Certifying the spin gap of the cation of borepin in the Pariser–Parr–Pople model

The neutral parent is C₆H₇B, with the SMILES B1C=CC=CC=C1. Its seven heavy atoms, numbered in that order, have one π orbital each, and the seven bonds are 1–2–…–7 and 1–7. The Hamiltonian is H = −t Σ hᵢⱼ + Σ εᵢnᵢ + U Σ nᵢ↑nᵢ↓ + Σ Vᵢⱼ(nᵢ − zᵢ)(nⱼ − zⱼ), where hᵢⱼ = Σσ (c†ᵢσ cⱼσ + h.c.) hops along a bond. Here t = 2.4 eV and U = 11.26 eV. The site energy εᵢ is 9 eV on boron 1, and 0 elsewhere. The core charge zᵢ is 0 on atom 1, and 1 elsewhere. The geometry is idealized as flat, with bonds of 1.4 Å and regular rings. The last sum has each pair of atoms once. At r Å apart, Vᵢⱼ is Ohno's form U/√(1 + (Ur/14.4)²) rounded to 0.01 eV, which at the shortest distances gives 7.59 eV at 1.40 Å, 5.09 eV at 2.523 Å and 4.24 eV at 3.15 Å.

For five π electrons in this finite lattice model, E(S) is the lowest energy with total spin S. Which spin lies lowest, and by how much?

Bounds are rounded outwards (lower ones down, upper ones up). Gaps and percentages come from the rounded numbers.

The Hückel levels are −4.4369, −2.9928, −1.6766, 1.0681, 2.5145, 4.3247 and 10.1990 eV, so five free electrons leave an open shell, with one in the orbital at −1.6766 eV. Atom by atom, the frontier orbital is (0.23, 0.52, 0.13, −0.43, −0.43, 0.13, 0.52) at −1.6766 eV.

S | multiplets | free electrons | E(S) ≤ (numerical eigenvector)
1/2 | 490 | −16.54 | −15.430
3/2 | 224 | −12.48 | −12.049
5/2 | 21 | −5.52 | −7.698

The trial states suggest Δ = E(3/2) − E(1/2) ≈ 3.381 eV, but a positive lower bound on Δ needs a lower bound on E(3/2) above −15.430 eV. We minimize ⟨H⟩ over moments for which ⟨A†B⟩ is a positive semidefinite matrix, and verify the dual solution in interval arithmetic. The sector enters as ⟨A†Z⟩ = 0 for Z = Σnᵢ − 5 and the total Sᶻ − S and S⁺, which annihilate a multiplet's top state. Operators that lead to an impossible sector are set to annihilate the state. Moments are averaged over the symmetry (2↔7, 3↔6, 4↔5). Rung 0 draws A and B from 1, cᵢσ, nᵢ, nᵢ↑nᵢ↓, cᵢ↑cᵢ↓ and the spins Sᵢ, and each later rung adds a family, all together with adjoints, spin-rotated images and i ↔ j.

rung | added | moments | seconds | E(1/2) ≥ | E(3/2) ≥ | Δ ≥ | Δ ≤
0 | – | 159 and 159 | 0.3 | −19.659 | −15.487 | −0.057 | 7.610
1 | nᵢ↓cᵢ↑ on the 7 atoms | 225 and 225 | 0.4 | −18.295 | −14.741 | 0.689 | 6.246
2 | c†c and cc on all 21 pairs (the D, Q and G conditions) | 1089 and 1089 | 15 | −15.555 | −12.120 | 3.310 | 3.506
3 | Sᶻᵢcⱼ↑ + S⁻ᵢcⱼ↓ on the 7 bonds | 1241 and 1241 | 19 | −15.555 | −12.120 | 3.310 | 3.506
4 | nᵢcⱼ↑ on the 7 bonds | 1526 and 1526 | 22 | −15.553 | −12.120 | 3.310 | 3.504
5 | c†ⱼ↓cᵢ↑cᵢ↓ on the 7 bonds | 1916 and 1916 | 29 | −15.542 | −12.118 | 3.312 | 3.493
6 | Sᶻᵢcₖ↑ + S⁻ᵢcₖ↓ on the 7 pairs i, k two bonds apart | 2425 and 2425 | 45 | −15.534 | −12.114 | 3.316 | 3.485

Rung 1 is the first to prove Δ > 0, and the last bracket is 5.0% as wide as the expected gap. For the other spins, a certified diagonalization gives E(5/2) ≥ −7.699 eV. So the ground state is a doublet, and these bounds put every other spin at least 3.316 eV higher. Here the sectors are small enough for verified Cholesky factorizations of H − E. With the numerical eigenvectors they give −15.4308 ≤ E(1/2) ≤ −15.4307 eV and −12.0491 ≤ E(3/2) ≤ −12.0490 eV, so 3.3816 ≤ Δ ≤ 3.3818 eV. The differences of each rung's two lower bounds, 3.554, 3.435, 3.435, 3.433, 3.424 and 3.420 eV from rung 1 on, are only estimates. At rung 5, a rotation-invariant mixture with only ⟨S²⟩ ≥ 15/4 has 862 moments and gives E(3/2) ≥ −12.901 eV, a loss of 0.783 eV. Keeping Sᶻ = 3/2 but dropping the condition on S⁺ gives −12.118 eV, with no loss at these digits.

Some uncertified moments at rung 6, beside the symmetry-averaged trial states', are:

moment | S = 1/2, optimum | S = 1/2, trial | S = 3/2, optimum | S = 3/2, trial
⟨Sᶻ₁⟩ | 0.178 | 0.186 | 0.290 | 0.313
⟨Sᶻ₂⟩ | 0.115 | 0.114 | 0.185 | 0.163
⟨Sᶻ₃⟩ | −0.030 | −0.034 | 0.283 | 0.303
⟨Sᶻ₄⟩ | 0.076 | 0.077 | 0.137 | 0.128
⟨h₁₂⟩ | 0.706 | 0.696 | 0.650 | 0.650
⟨h₂₃⟩ | 1.163 | 1.178 | 0.782 | 0.810
⟨h₃₄⟩ | 1.309 | 1.334 | 0.737 | 0.683
⟨h₄₅⟩ | 0.949 | 0.937 | 1.274 | 1.364
electrons per orbital at −4.4369 | 1.929 | 1.940 | 1.878 | 1.894
electrons per orbital at −2.9928 | 1.875 | 1.906 | 1.027 | 1.026
electrons per orbital at −1.6766 | 0.865 | 0.840 | 0.926 | 0.925
electrons per orbital at 1.0681 | 0.073 | 0.065 | 0.160 | 0.044
electrons per orbital at 2.5145 | 0.081 | 0.076 | 0.652 | 0.730